The transverse-field Ising model on a triangulated polyhedron with 8 vertices, at Γ = 0.5

With Pauli matrices on 8 sites, H = C − Γ Σ Xᵢ and C = Σ J ZᵢZⱼ over 18 bonds:
J = −1 on the path 1–2–…–8, 1–3, 1–5, 1–7, 2–7, 2–8, 3–5, 3–8, 4–6, 4–8, 5–7, 6–8
Bound the lowest energy E₀.

Bounds are rounded outwards (lower ones down, upper ones up), and the values g(b) are rounded down before they are summed. Errors come from the printed bounds.

C is least, −18, in 2 configurations, such as all up. So −18 − 8×0.5 = −22 ≤ E₀ ≤ −18. Give each site half of its bonds' energy, of size at most ½Σ|J|. Xᵢ anticommutes with that, so E₀ ≥ −4×√(0.5² + 2²) − 4×√(0.5² + 2.5²) ≥ −18.445.

No off-diagonal element is positive, so E₀ ≥ min Hψ/ψ over configurations, for any ψ > 0 (Barta). Take ψ = r^(C/2) with r = 0.56. If flipping site i raises C by 2bᵢ, then Hψ/ψ = Σ g(bᵢ) with g(b) = −b/2 − 0.5×0.56ᵇ, which is at least −2.528 at b = 5, −2.05 at 4, −1.588 at 3, −1.157 at 2, −0.78 at 1, −0.5 at 0, −0.393 at −1, −0.595 at −2, −1.348 at −3, −3.085 at −4, −6.579 at −5. The worst configuration at each value of C:
C | configurations | down spins of the worst | Hψ/ψ
−18 | 2 | {} | 4g(5) + 4g(4) ≥ −18.312
−10 | 8 | {1} | g(5) + 2g(4) + 3g(3) + g(2) + g(−4) ≥ −15.634
−8 | 8 | {3} | g(5) + g(4) + 2g(3) + 3g(2) + g(−5) ≥ −17.804
−6 | 4 | {1,2} | 2g(4) + 2g(3) + 2g(1) + 2g(−2) ≥ −10.026
−4 | 32 | {1,3} | g(4) + 2g(3) + g(2) + g(1) + g(0) + g(−2) + g(−3) ≥ −9.606
−2 | 46 | {1,4} | 2g(3) + 2g(2) + 2g(1) + 2g(−4) ≥ −13.22
0 | 40 | {2,5} | g(3) + 2g(2) + 2g(1) + g(0) + g(−4) + g(−5) ≥ −15.626
2 | 44 | {3,7} | 2g(2) + 2g(1) + 2g(0) + 2g(−5) ≥ −18.032
4 | 48 | {2,4,5} | 2g(1) + 2g(0) + g(−1) + g(−2) + g(−3) + g(−4) ≥ −7.981
6 | 24 | {3,4,7} | 3g(0) + 2g(−1) + g(−2) + g(−3) + g(−5) ≥ −10.808
So Barta's bound is E₀ ≥ −18.312.

The eigenvector certifies −18.225156 ≤ E₀ ≤ −18.225155. It has mean X ≈ 0.11, and weight ≈ 0.97 on the 2 minima of C. Optimized Barta and Rayleigh bounds, with sizes counted after symmetry, and errors from that upper end relative to the 0.225155 that it gains below −18:
  log ψ ∝ C (1 parameter): −18.303 (35%) and −18.199 (12%)
  a weight per bond (4 parameters): −18.241 (7.0%) and −18.203 (9.8%)
  + ZᵢZⱼ at distance 2 (7 parameters): −18.2308 (2.5%) and −18.2185 (3.0%)
  + any function of each bᵢ (12 parameters, 0.1 s): −18.225190 (0.016%) and −18.225142 (<0.01%)
Minimizing ⟨H⟩ subject only to ⟨O†O⟩ ≥ 0 needs no enumeration. It gives −18.262 (16%; 23 moments) with O spanned by 1 and single Paulis, −18.262 (16%; 53 moments) with bond ZZ too and −18.22541 (0.11%; 310 moments, 0.5 s) with all bond strings.

The two simple lower bounds at other fields, each retuned:
Γ | anticommutation ≥ | r | Barta ≥ | E₀ ≤
0.25 | −18.12 | 0.49 | −18.09 | −18.05
1 | −19.72 | 0.652 | −19.20 | −18.90
3 | −30.05 | 0.8294 | −28.40 | −26.80
10 | −82.03 | 0.9483 | −81.04 | −80.50